Young-diagram inequalities for an SU(4) strip with two sites, one triangle and one square per cell

For each n ∈ ℤ, the sites aₙ and bₙ have four states (colours), P swaps two sites, and

H = Σₙ [2 [P(aₙ, bₙ) + P(aₙ, bₙ₊₁) + P(bₙ, aₙ₊₁)] + P(aₙ, aₙ₊₂)].

Bound the ground-state energy per cell, e, in exact rationals.

Bounds are rounded outwards (lower ones down, upper ones up), but values after ≈ are rounded to the nearest. The gap and percentages come from the printed bounds.

Averaged over n, let x = ⟨P(aₙ, bₙ)⟩, y = ⟨P(aₙ, bₙ₊₁) + P(bₙ, aₙ₊₁)⟩/2 and z = ⟨P(aₙ, aₙ₊₂)⟩, so that e = 2x + 4y + z. A block here is two groups of sites, with one coupling inside each and one between them. The sum P(A) of all swaps in a group equals Σ(column − row) over the boxes of its Young diagram, which has at most four rows and is written by row lengths. The swaps across are P(A; B) = P(A ∪ B) − P(A) − P(B), and α⊗β → γ gives the diagrams of A, B and A ∪ B. A block's lowest level, averaged over its images under the lattice's symmetries, is a linear inequality on the means, and a linear program combines these.

Single bonds give x ≥ −1, y ≥ −1 and z ≥ −1, so e ≥ −2 − 4 − 1 = −7. Such blocks of three or four gain nothing in x, y and z alone.

Blocks of up to five sites:
- P(b₁, b₂, b₃, a₄; a₂) is least for [211]⊗[1] → [2111], at −5 + 2 = −3, so x + 2y + z ≥ −3 (the last optimum had −4).
- 2P(a₁, a₃; b₂) − P(a₁, a₃) is least for [11]⊗[1] → [111], at 2(−3 + 1) − (−1) = −3, tied with [2]⊗[1] → [21], so 4y − z ≥ −3.
Then e = (2/3)x + (4/3)(x + 2y + z) + (1/3)(4y − z) ≥ −2/3 − 4 − 1 = −17/3 ≈ −5.6667. An optimal point is x = −1, y = −5/6, z = −1/3.

Blocks of six sites:
- P(a₁, b₂, b₃, b₄, a₅; a₃) is least for [221]⊗[1] → [2211], at −5 + 2 = −3, tied with [311]⊗[1] → [3111], so x + 2y + 2z ≥ −3 (was −10/3).
Then e = (6/5)x + (4/5)(x + 2y + 2z) + (3/5)(4y − z) ≥ −6/5 − 12/5 − 9/5 = −27/5 = −5.4. An optimal point is x = −1, y = −4/5, z = −1/5.

Bring in the uncoupled p = ⟨P(aₙ, aₙ₊₁)⟩, which must cancel in the end:
- P(a₁, b₂, b₃, a₄; a₂, a₃) is least for [211]⊗[2] → [2211], at −5 + 2 − 1 = −4, tied with [22]⊗[11] → [2211], [22]⊗[2] → [222] and [31]⊗[11] → [3111], so x + y + z + p ≥ −2.
- 3P(a₁, a₂, a₃; b₂) − P(a₁, a₂, a₃) is least for [111]⊗[1] → [1111], at 3(−6 + 3) − (−3) = −6, tied with [21]⊗[1] → [211] and [3]⊗[1] → [31], so 3x + 6y − z − 2p ≥ −6.
Then e = (8/19)(x + 2y + 2z) + (12/19)(x + y + z + p) + (6/19)(3x + 6y − z − 2p) + (3/19)(4y − z) ≥ −24/19 − 24/19 − 36/19 − 9/19 = −93/19 ≈ −4.8947. An optimal point is x = −11/19, y = −16/19, z = −7/19, p = −4/19.

All two-group blocks of up to six among nine consecutive sites (ordered a₁, b₁, a₂, …), with 13 unknowns, give e ≥ −39/8 = −4.875 from 5 inequalities, a separate certificate that is not printed. The uncoupled p was picked with hindsight, by trying subsets of the means in this program's certificate.

From above, take products of antisymmetrized blocks. A swap is −1 inside one, and between blocks its mean is the chance of equal colours. Periods of 1, 2, 3 and 4 cells were searched.
- Single sites, repeated every three cells: give colour 1 to a₁, colour 2 to b₁, b₂, b₃, colour 3 to a₂ and colour 4 to a₃. Then x = 0, y = 0 and z = 0, so e ≤ 0.
- Pairs, repeated every four cells: antisymmetrize a₁b₂ in colours {1, 2}, b₁a₂ in colours {3, 4}, a₃b₄ in colours {3, 4} and b₃a₄ in colours {1, 2}. Then x = 0, y = (−4×1 + 4×0)/8 = −1/2 and z = 0, so e ≤ −2.
- Up to four sites, repeated every two cells: antisymmetrize a₁b₁a₂b₂ in a singlet. Then x = −1, y = (−2×1 + 2×1/4)/4 = −3/8 and z = 1/4, so e ≤ −13/4 = −3.25.

Numerically, weighted clusters of 8 sites certify e ≥ −4.910 (2 s), and a matrix-product state of bond dimension 32 certifies e ≤ −3.893 (8 s). The gap between the rational bounds −39/8 (from all two-group blocks) and −13/4 is 1.63, about 29% of the best upper bound's depth below the infinite-temperature energy of 1.75.

The matrix-product state has x = −0.695, y = −0.596, z = −0.121 and p = 0.041 (uncertified).

With coupling J on the z bonds, e = 2x + 4y + Jz. Leaving out the uncoupled pairs, the inequalities above give:

J | optimal x, y, z | e ≥
0 to 4 | −1, −4/5, −1/5 | −26/5 − (1/5)J
4 to 8 | −1, 0, −1 | −2 − J